Necessary and sufficient conditions for the well e^(−2r) (1 − 3e^(−r))² to bind

In the continuum in three dimensions, H = −∇² − g v(r) (ħ = 1, mass ½), with v(r) = e^(−2r) (1 − 3e^(−r))². For angular momenta ℓ = 0, 1, 2, 4, 5, 6 and 12, bound the coupling at which the first bound state appears.

Bounds and their coefficients are rounded outwards (lower bounds down, sufficient couplings up). The table of lower bounds and the errors come from the printed numbers.

With t = ln r and λ = ℓ + ½, a sector binds exactly when some w(t), which stands for √r times the radial function, has ∫(w′² + λ²w²) dt < g∫q w² dt, where q = r²v. Hölder's inequality and the sharp Sobolev inequality on the line then require g^p I(p) ≥ C(2λ)^(2p−1), with I(p) = ∫q^p dt and C = p^p Γ(p)²/((p − 1)^(p−1) Γ(2p)) (Glaser–Martin–Grosse–Thirring). p = 1 is Bargmann's condition.

I(1) = ∫ [r e^(−2r) − 6r e^(−3r) + 9r e^(−4r)] dr = 1/4 − 2/3 + 9/16 = 7/48 ≈ 0.145833, so g ≥ 96λ/7
I(2) = ∫ [r³e^(−4r) − 12r³e^(−5r) + 54r³e^(−6r) − 108r³e^(−7r) + 81r³e^(−8r)] dr = 3/128 − 72/625 + 1/4 − 648/2401 + 243/2048 ≈ 0.00700230, so g ≥ 27.598λ^(3/2)
I(3) = ∫ [r⁵e^(−6r) − 18r⁵e^(−7r) + 135r⁵e^(−8r) − 540r⁵e^(−9r) + 1215r⁵e^(−10r) − 1458r⁵e^(−11r) + 729r⁵e^(−12r)] dr = 5/1944 − 2160/117649 + 2025/32768 − 800/6561 + 729/5000 − 174960/1771561 + 15/512 ≈ 0.000414299, so g ≥ 25.902λ^(5/3)
I(4) = ∫ [r⁷e^(−8r) − 24r⁷e^(−9r) + 252r⁷e^(−10r) − 1512r⁷e^(−11r) + 5670r⁷e^(−12r) − 13608r⁷e^(−13r) + 20412r⁷e^(−14r) − 17496r⁷e^(−15r) + 6561r⁷e^(−16r)] dr ≈ 0.0000266702, so g ≥ 23.877λ^(7/4)
I(6) ≈ 1.23080×10⁻⁷, so g ≥ 21.154λ^(11/6)
p → ∞ is Hardy's bound. q peaks at r ≈ 0.346, where dq/dr = −2r(r − 1)e^(−2r) + 6r(3r − 2)e^(−3r) − 18r(2r − 1)e^(−4r) vanishes, and q ≤ 0.075514 gives g ≥ 13.242λ².

The resulting lower bounds on g are:
ℓ | p = 1 | 2 | 3 | 4 | 6 | ∞
0 | 6.85 | 9.75 | 8.15 | 7.09 | 5.93 | 3.31
1 | 20.5 | 50.7 | 50.9 | 48.5 | 44.4 | 29.7
2 | 34.2 | 109 | 119.2 | 118.6 | 113.4 | 82.7
4 | 61.7 | 263 | 317 | 331.9 | 333.3 | 268
5 | 75.4 | 355 | 443 | 471 | 481.64 | 400
6 | 89.1 | 457 | 586 | 631 | 654.2 | 559
12 | 171 | 1219 | 1743 | 1984 | 2169 | 2069

Martin's s-wave condition is g² ∫v dr ∫r²v dr ≥ 1. Here ∫v dr = 1/2 − 2 + 9/4 = 3/4 = 0.75 and ∫r²v dr = 1/4 − 4/9 + 9/32 = 25/288 ≈ 0.0868056, so g ≥ 3.9.

Any trial w gives a sufficient coupling, the left side's integral over the right's. Calogero's has a kink at r = R, and the Sobolev optimizers are smooth.
ℓ = 0: √min(r/R, R/r) with R = 0.31 gives 1/0.080856, or 12.4. √sech(ln(r/0.3)) gives (3π/8)/0.110203, or 10.691.
ℓ = 1: min(r/R, R/r)^(3/2) with R = 0.32 gives 3/0.041968, or 71.5. sech(3 ln(r/0.31)/2) gives 4/0.0753952, or 53.06.
ℓ = 2: min(r/R, R/r)^(5/2) with R = 0.33 gives 5/0.027831, or 180. sech²(5 ln(r/0.31)/4) gives 8/0.0661347, or 120.97.
ℓ = 4: min(r/R, R/r)^(9/2) with R = 0.34 gives 9/0.016314, or 552. sech³(3 ln(r/0.33)/2) gives (576/35)/0.0487911, or 337.3.
ℓ = 5: min(r/R, R/r)^(11/2) with R = 0.34 gives 11/0.013468, or 817. sech⁵(11 ln(r/0.33)/10) gives (512/21)/0.0504790, or 483.00.
ℓ = 6: min(r/R, R/r)^(13/2) with R = 0.35 gives 13/0.011452, or 1136. sech⁵(13 ln(r/0.33)/10) gives (6656/231)/0.0438610, or 656.94.
ℓ = 12: min(r/R, R/r)^(25/2) with R = 0.33 gives 25/0.0060039, or 4164. sech⁸(25 ln(r/0.34)/16) gives (163840/2431)/0.0297968, or 2261.9.

A validated node count gives the true thresholds, and relative errors are measured from the middle of its interval. The table has them for the better upper bound and for the best finite p above. Its last columns share out the latter's loss, unless that is negligible, between the two inequalities, in the true state (uncertified).
ℓ | between | upper bound's error | p | its error | Hölder's share | Sobolev's
0 | 10.6645 and 10.6646 | 0.25% | 2 | 8.6% | 77% | 23%
1 | 52.699 and 52.700 | 0.68% | 3 | 3.4% | 71% | 29%
2 | 120.732 and 120.733 | 0.20% | 3 | 1.3% | 89% | 11%
4 | 335.51 and 335.52 | 0.53% | 6 | 0.66% | 58% | 42%
5 | 482.530 and 482.531 | 0.097% | 6 | 0.18% | 71% | 29%
6 | 656.005 and 656.006 | 0.14% | 6 | 0.28% | 66% | 34%
12 | 2252.88 and 2252.89 | 0.40% | 6 | 3.7% | 53% | 47%